A Delsarte–Yudin test of a Reed–Solomon code of length 9 and dimension 3 over GF(9) as a ground state of 1/r⁴ on S⁷¹

N = 729 classical particles lie on the unit sphere in ℝ⁷², and r is the chord between two. The energy E sums 1/r⁴ over all 265356 pairs, and E₀ is its minimum. The candidate is the values of all polynomials of degree below 3 over GF(9) at 9 fixed points, with each symbol replaced by a vertex of a regular simplex in ℝ⁸ centred at 0 and the whole vector normalized.

Bounds are rounded outwards (lower ones down, upper ones up). Unlike other decimals, differences from a bound (also as percentages) use its printed value.

Words that differ in w places have the inner product 1 − (1/8)w. Any 3 symbols determine a word, so inclusion–exclusion counts its partners as 288 at w = 7, 144 at w = 8, 296 at w = 9.

With t = x·y = 1 − r²/2, a pair has f(t) = 1/(2 − 2t)². The zonal polynomials of S⁷¹ are P₁ = t, P₂ = (72t² − 1)/71, P₃ = (74t³ − 3t)/71, P₄ = (5624t⁴ − 444t² + 3)/5183, P₅ = (5928t⁵ − 760t³ + 15t)/5183, … Decimals are calculated from unrounded values, and then rounded.
t | partners n | f | P₂ | P₃ | P₄ | P₅
−1/8 | 296 | 16/81 | 1/568 | 59/18176 | −1313/2653696 | −0.00011027
0 | 144 | 1/4 | −1/71 | 0 | 3/5183 | 0
1/8 | 288 | 16/49 | 1/568 | −59/18176 | −1313/2653696 | 2341/21229568
So E/N = ½ Σ n f = 374098/3969. The candidate's structure factors S_k = 1 + Σ n P_k are S₁ = 0, S₂ = 0, S₃ = 2331/2272, S₄ = 263511/331712, S₅ = 0.99912, so it's a 2-design. Any configuration's S_k are sums of squares, and for h = Σ c_k P_k,
2E/N = 729c₀ − h(1) + Σ n (f − h) + Σ_(k≥1) c_k S_k.
A bound needs h ≤ f and c₁, c₂, … ≥ 0.

Interpolating f at its own −1/8, −1/8, 0, 0, 1/8, 1/8 gives Newton coefficients 16/81, 256/729, 400/729, 544/729, 39680/35721, 391168/250047, and h = 0.261146 + 0.544692 P₁ + 0.840847 P₂ + 1.1514 P₃ + 1.20394 P₄ + 1.36778 P₅. It proves E₀/N ≥ 92.502, and misses the candidate by (c₃S₃ + c₄S₄ + c₅S₅)/2 ≈ 1.75.

In an ideal 3-design, the 728 partners would have Σt = −1, Σt² = 73/8, Σt³ = −1. Gauss quadrature puts them at the roots of 5248t² + 568t − 65, that is at −0.1779, 0.0696, with weights 208.86, 519.14. Let h touch f nearby. The divided differences of f at −1/6, −1/6, 1/10, 1/10 are
order 0: 9/49, 9/49, 25/81, 25/81
order 1: 108/343, 620/1323, 500/729
order 2: 1780/3087, 9700/11907
order 3: 24800/27783
Newton's products expand as
t + 1/6 = 1/6 + P₁
(t + 1/6)² = 1/24 + (1/3) P₁ + (71/72) P₂
(t + 1/6)²(t − 1/10) = 1/2160 + (233/6660) P₁ + (497/2160) P₂ + (71/74) P₃
So h = 0.26059 + 0.538301 P₁ + 0.773991 P₂ + 0.856444 P₃. The slack f − h = (100/27783)(t + 1/6)²(t − 1/10)²(311 − 248t)/(1 − t)² is nonnegative on [−1, 1). Hence E₀/N ≥ (729c₀ − h(1))/2 ≈ (729 × 0.26059 − 3214/1323)/2, and
93.770 ≤ E₀/N ≤ 94.255.

These bounds differ by 0.485, which is 59% of the 0.820 saved over random positions. Of the slack, 2.6% comes from t = −1/8, 4.6% from t = 0, 2.1% from t = 1/8 and 90.7% from S₃.

Lower degrees give 90.7 (degree 1, contacts at −0.001) and 92.1 (degree 2, contacts at −1, 0.011).